Moment hierarchy for the transverse-field Ising antiferromagnet on the square-hexagon-dodecagon lattice with centred dodecagons, J = (1, 1, 1, 1), h = 2.5

Spins 1/2 with Pauli matrices X, Y, Z sit on the infinite square-hexagon-dodecagon lattice with centred dodecagons. Its 2D cell has 13 sites (A, B1 to B12), and B9(1,−1) is B9 shifted by (1,−1) cells. Each cell's 30 bonds form four symmetry classes:
class 1, J₁ = 1: B1–B3, B2–B9(1,−1), B4–B5, B6–B8(1,−1), B7–B12(0,−1), B10–B11(0,−1) (making dimers)
class 2, J₂ = 1: B1–B5, B2–B6, B3–B4, B7–B10, B8–B9, B11–B12 (making dimers)
class 3, J₃ = 1: B1–B2, B3–B7(1,0), B4–B8(1,0), B5–B11, B6–B10, B9–B12 (making dimers)
class 4, J₄ = 1: A–B1, A–B2, A–B3(−1,0), A–B4(−1,0), A–B5, A–B6, A–B7, A–B8, A–B9, A–B10, A–B11, A–B12 (spokes, making twelve-arm stars)
H = Σ J ZᵢZⱼ − h Σ Xᵢ counts each bond once, with h = 2.5. Bound the ground-state energy per site, e.

Bounds and proved ranges are rounded outwards (lower ends down, upper ends up). Gaps and percentages come from the printed numbers.

Let z₁, z₂, z₃, z₄ be the means of ⟨ZZ⟩ over each class and x(A), x(B) those of ⟨X⟩ over each letter's sites. Then e = (6/13)z₁ + (6/13)z₂ + (6/13)z₃ + (12/13)z₄ − (5/26)x(A) − (30/13)x(B). Squares give a first bound. Products are symmetrized, so that anticommuting strings cancel, and a string outside H is bounded by ±1.
Call B1 site 0 and B3, B5, B2, A sites 1 to 4, with T₁ = Z₀Z₁, T₂ = Z₀Z₂, T₃ = Z₀Z₃, T₄ = Z₀Z₄ and T₅ = X₀. For V = −1.2 − 0.2 T₁ − 0.2 T₂ − 0.2 T₃ − 0.3 T₄ + T₅,
  0 ≤ V² = 1.44 + 0.48 T₁ + 0.48 T₂ + 0.48 T₃ + 0.72 T₄ − 2.4 T₅ + 0.04 T₁² + 0.08 T₁T₂ + 0.08 T₁T₃ + 0.12 T₁T₄ − 0.4 T₁T₅ + 0.04 T₂² + 0.08 T₂T₃ + 0.12 T₂T₄ − 0.4 T₂T₅ + 0.04 T₃² + 0.12 T₃T₄ − 0.4 T₃T₅ + 0.09 T₄² − 0.6 T₄T₅ + T₅².
On average T₁ = z₁, T₂ = z₂, T₃ = z₃, T₄ = z₄, T₅ = x(B), T₁² = 1, T₁T₂ ≤ 1, T₁T₃ ≤ 1, T₁T₄ ≤ 1, T₁T₅ = 0, T₂² = 1, T₂T₃ ≤ 1, T₂T₄ = z₄, T₂T₅ = 0, T₃² = 1, T₃T₄ = z₄, T₃T₅ = 0, T₄² = 1, T₄T₅ = 0 and T₅² = 1, so 0.48 z₁ + 0.48 z₂ + 0.48 z₃ + 0.96 z₄ − 2.4 x(B) ≥ −3.01.
Multiplying by 25/26 gives e ≥ −2.89424 + R, with the remainder R = −0.19231 x(A) (rounded away from zero). Since x(A) ≤ 1, R ≥ −0.19231. So e ≥ −3.0866.

Any state bounds e from above. These repeat a unit along the given cell vectors, perhaps with commuting or disjoint gates on top, so that interval arithmetic can evaluate them on the infinite lattice.
optimized unit | repeated by | e ≤
13 unentangled spins | (1,0) (0,1) | −2.5384
13 spins with 30 commuting gates exp(−iθSᶻSᶻ), one a bond, in local axes | (1,0) (0,1) | −2.6789
one 13-site cluster | (1,0) (0,1) | −2.6481
two 13-site clusters joined by six 4-site gates | (1,0) (1,−2) | −2.6958

The matrix ⟨P†Q⟩ over any list of operators is positive semidefinite in every state. A ground state averaged over symmetries keeps its energy, so entries can be equated under translations and 12 point operations, and many vanish or coincide by spin symmetries and time reversal. Optimizing over the remaining entries, or moments, is a semidefinite program, whose dual certificate is verified in interval arithmetic. Lists are centred on A and B1, with 1 included, and reach is the sum of an operator's sites' distances from the centre, in bonds. For example, with A, B1, B2, B5 as sites 0 to 3, the matrix's real part includes
P \ Q | Z₀ | Z₁ | Z₂ | Z₃ | iY₀
Z₀ | 1 | z₄ | z₄ | z₄ | x(A)
Z₁ | z₄ | 1 | z₃ | z₂ | 0
Z₂ | z₄ | z₃ | 1 | ⟨Z₂Z₃⟩ | 0
Z₃ | z₄ | z₂ | ⟨Z₂Z₃⟩ | 1 | 0
iY₀ | x(A) | 0 | 0 | 0 | 1

rung | operators added (how many at each centre) | moments | e ≥ | relative gap to −2.6958 | seconds
1 | X, Y, Z to reach 1 (39+15); H's own bond strings to reach 1 (12+4) | 65 | −2.7733 | 2.9% | <0.1
2 | X, Y, Z to reach 2 (75+54); H's own bond strings to reach 4 (42+32) | 409 | −2.7232 | 1.0% | 0.1
3 | other Pauli strings on bonds to reach 2 (192+48) | 1229 | −2.7111 | 0.57% | 1
4 | X, Y, Z to reach 5 (381+333); H's own bond strings to reach 5 (66+56) | 4335 | −2.7053 | 0.35% | 29

Starting from rung 3's −2.7111, each group of operators is either dropped or extended by one shell, and the extensions' gains were used to choose rung 4:
operators | e ≥ if dropped | next reach (how many) | moments | e ≥ if extended
X, Y, Z | −2.7500 | 3 (129+114) | 1900 | −2.7059
H's own bond strings | −2.7114 | 5 (66+56) | 1627 | −2.7111
other Pauli strings on bonds | −2.7232 | 3 (288+176) | 2710 | −2.7087
Dropping X, Y, Z costs most, 0.0389 or 254% of that rung's gap. Of the extensions that were run, that of X, Y, Z gains most, 0.0052 or 34% of that rung's gap.

Rung 4 raises the −3.0866 worked out above to −2.7053, with a separate certificate that isn't printed. So −2.7053 ≤ e ≤ −2.6958, which is 0.1574 to 0.1669 below the unentangled state's −2.5384. Diagonalizing 13 sites with periods (1,0) (0,1) gives an uncertified −2.6971. Minimizing and maximizing a mean under rung 3 and e ≤ −2.6958 bounds it too.
symmetry-averaged mean | rung 4, uncertified | best trial state | proved range
z₁ | −0.246 | −0.205 | −0.402 to −0.137
z₂ | −0.208 | −0.191 | −0.358 to −0.087
z₃ | −0.197 | −0.163 | not run
z₄ | −0.124 | −0.120 | not run
x(A) | 0.879 | 0.888 | not run
x(B) | 0.919 | 0.935 | 0.840 to 0.957
ZZ on A–B3 (2 steps) | 0.031 | not run | −0.064 to 0.164
ZZ on A–B2(−1,0) (3 steps) | −0.003 | not run | −0.121 to 0.108
ZZ on A–A(1,0) (3 steps) | −0.022 | not run | −0.465 to 0.374
ZZ on A–B1(0,−1) (4 steps) | 0.004 | not run | not run
ZZ on A–B1(0,1) (4 steps) | 0.004 | not run | not run

At other values of h, rung 3 and a state with commuting gates, its repeating unit and angles chosen afresh for each row, give these bounds, beside some of the rung's uncertified means:
h | e ≥ | e ≤ | relative gap | x(A) | x(B) | ZZ on A–B3
1 | −1.6403 | −1.6306 | 0.59% | 0.92 | 0.40 | 0.02
1.5 | −1.9104 | −1.8822 | 1.5% | 0.87 | 0.62 | 0.05
2 | −2.2760 | −2.2287 | 2.1% | 0.84 | 0.81 | 0.07
3 | −3.1742 | −3.1553 | 0.60% | 0.90 | 0.94 | 0.04
3.5 | −3.6494 | −3.6371 | 0.34% | 0.92 | 0.96 | 0.03
4.5 | −4.6173 | −4.6111 | 0.13% | 0.95 | 0.98 | 0.02